Two qubits with ZZ coupling, and two modes with transverse and rotating-wave coupling

With Pauli matrices X, Y, Z and untruncated oscillators a and b, in units of a's quantum,
H = 0.25Z₁Z₂ + a†a + 2b†b + 0.6(X₁ − X₂)(a + a†) + [(0.6X₁ − 0.6iY₁)b† + h.c.].
Bound the ground energy E from below, by sums of squares and by constraints on the ground state's moments.

Bounds are rounded outwards (lower ones down, upper ones up). Gaps and percentages come from the printed numbers, unless stated otherwise.

H is real and commutes with Z₁Z₂(−1)^(a†a + b†b). A Ritz state with up to 16 quanta gives E ≤ −1.72966387, which is S ≈ 1.48 below the uncoupled level at −0.250. Dropping the squares A†A with A = 0.6(X₁ − X₂) + a and 2A†A with A = 0.3X₁ − 0.3iY₁ + b leaves −1.08 − 0.36Z₁ + 0.72X₁X₂ + 0.25Z₁Z₂, so E ≥ −2.1350, a gap of 0.27 S.

Any other squares A†A may be dropped too, if what remains acts on the qubits alone. Letting A combine a, a†, b, b† and qubit operators of the same symmetry gives −1.8346, closing 74% of that gap. Further terms in A, the best pair first, with the runners-up in brackets:
Z₁Z₂a and Z₁Z₂a†: −1.7943, 84% closed (in their place, the pair with Z₁b would reach about −1.7947 and that with Y₁Y₂a −1.7952).
Z₁b and Z₁b†: −1.7608, 92% closed (in their place, the pair with Z₁a would reach about −1.7683 and that with Z₂b −1.7699).
X₁X₂a and X₁X₂a†: −1.7559, 94% closed (in their place, the pair with Z₂b would reach about −1.7577 and that with Z₁a −1.7579).
iX₁Y₂a and iX₁Y₂a†: −1.7510, 95% closed (in their place, the pair with Z₂a would reach about −1.7514 and that with Z₁a −1.7535).
Z₁a and Z₁a†: −1.7459, 96% closed (in their place, the pair with iY₁X₂a would reach about −1.7471 and that with Y₁Y₂a −1.7485).

Pruned and rounded, such a certificate is H = R + Σ Qᵢⱼvᵢ†vⱼ, with Q positive semidefinite and given by its lower triangle:
v = (X₁, iY₁, X₂, iY₁Z₂, a, a†, Z₁b, Z₁b†),
Q = [0.772; −0.014, 0.186; −0.045, 0.03, 0.619; −0.172, −0.014, −0.045, 0.046; 0.44, 0.005, −0.678, −0.044, 0.954; 0.16, 0.005, 0.078, −0.044, 0, 0.046; −0.407, 0.568, −0.025, 0.049, −0.046, −0.08, 1.942; 0.193, 0.032, 0.025, −0.049, 0.08, 0.046, 0, 0.058].
Expanding reproduces H's terms with oscillators, for example:
X₁a: 0.44 + 0.16 = 0.6
X₂a: −0.678 + 0.078 = −0.6
X₁b: 0.568 + 0.032 = 0.6
iY₁b: 0.407 + 0.193 = 0.6
a†a: 0.954 + 0.046 = 1
b†b: 1.942 + 0.058 = 2
iY₁a: −0.005 + 0.005 = 0
iY₁Z₂a: 0.044 − 0.044 = 0
X₁Z₂b: 0.049 − 0.049 = 0
Z₁X₂b: −0.025 + 0.025 = 0
What remains is R = −1.727 − 0.028(Z₁ − Z₂) + 0.09(X₁X₂ + Y₁Y₂) − 0.094Z₁Z₂, whose lowest eigenvalue gives E ≥ −1.822. This short version closes 77% of the first gap.

Allowing every A that is linear in the oscillators is the same as minimizing ⟨H⟩ over moments of degree 2 with all ⟨A†A⟩ ≥ 0, and gives −1.7432. An eigenstate also has ⟨[H, O]⟩ = 0, which that optimum violates. Of the most violated cases, these four gain most, with shares from unrounded bounds:
[H, X₂a] = 0.6 − 0.6X₁X₂ − X₂a + 0.5iZ₁Y₂a has the mean −0.048. Imposed alone, it closes 16% of what is left.
[H, X₁Z₂a] = −0.6Z₂ + 0.6iX₁Y₂ + 0.5iY₁a − X₁Z₂a + 1.2i(X₁Y₂a² + X₁Y₂a†a) + 1.2(Z₁Z₂ab − Z₁Z₂b†a) has the mean −0.11. Imposed alone, it closes 14% of what is left.
[H, Z₁X₂a] = 0.6Z₁ − 0.6iY₁X₂ + 0.5iY₂a − Z₁X₂a − 1.2i(Y₁X₂a² + Y₁X₂a†a + Y₁X₂ab + Y₁X₂b†a) − 1.2(X₁X₂ab − X₁X₂b†a) has the mean −0.062. Imposed alone, it closes 6.2% of what is left.
[H, iY₂a] = 0.6Z₂ − 0.6iX₁Y₂ − iY₂a + 0.5Z₁X₂a + 1.2(Z₂a² + Z₂a†a) has the mean −0.11. Imposed alone, it closes 3.5% of what is left.
A ground state has ⟨O†[H, O]⟩ ≥ 0 as well, since O cannot lower its energy. The cases that limit the fourth moments are
O = a²: ⟨1.2(X₁a†²a − X₂a†²a) + 2a†²a²⟩ ≤ 0.
O = ab: ⟨0.6(X₁a†b†a + X₁a†b†b − X₂a†b†b) − 0.6iY₁a†b†a + 3a†b†ab⟩ ≤ 0.
O = b²: ⟨1.2X₁b†²b − 1.2iY₁b†²b + 4b†²b²⟩ ≤ 0.

In the table O runs over the products whose commutator fits the degree, and ⟨Oᵢ†[H, Oⱼ]⟩ is a positive matrix.
constraints | moments | lower bound | gap/S | time
degree 2: squares | 65 | −1.7432 | 0.0091 | 20 ms
and [H, O] | 65 | −1.7357 | 0.0041 | 20 ms
and O†[H, O] | 65 | −1.7357 | 0.0041 | 40 ms
degree 4: squares alone | 291 | −1.7432 | 0.0091 | 0.2 s
and O†[H, O] for O = a², ab, b² | 291 | −1.7316 | 0.0013 | 0.1 s
and [H, O] | 291 | −1.73020 | 3.6e-4 | 0.2 s
and O†[H, O] | 291 | −1.72966392 | 3.4e-8 | 0.7 s
Squares of degree 4 alone gain nothing, as their quartic terms cannot cancel. The solver's residuals are bounded with the ground state's ‖aᵏψ‖ ≤ 1.2ᵏ and ‖bᵏψ‖ ≤ 0.6ᵏ, which follow from taking those powers for O. Maximizing ⟨H⟩ under the last row's constraints gives E ≤ −1.72895 with no trial state.

With ⟨H⟩ held below the Ritz bound, the sixth row encloses these moments of the equal mixture of ground states:
moment | first row's optimum (uncertified) | proved
⟨Z₁Z₂⟩ | −0.219 | [−0.158, −0.149]
⟨X₁a⟩ | −1.097 | [−1.081, −1.076]
⟨X₂a⟩ | 1.139 | [1.120, 1.125]
⟨X₁b⟩ | −0.290 | [−0.2979, −0.2972]
⟨iY₁b⟩ | −0.133 | [−0.1461, −0.1455]
⟨a²⟩ | 1.341 | [1.318, 1.324]
⟨a†a⟩ | 1.306 | [1.271, 1.281]
⟨b†b⟩ | 0.097 | [0.1030, 0.1036]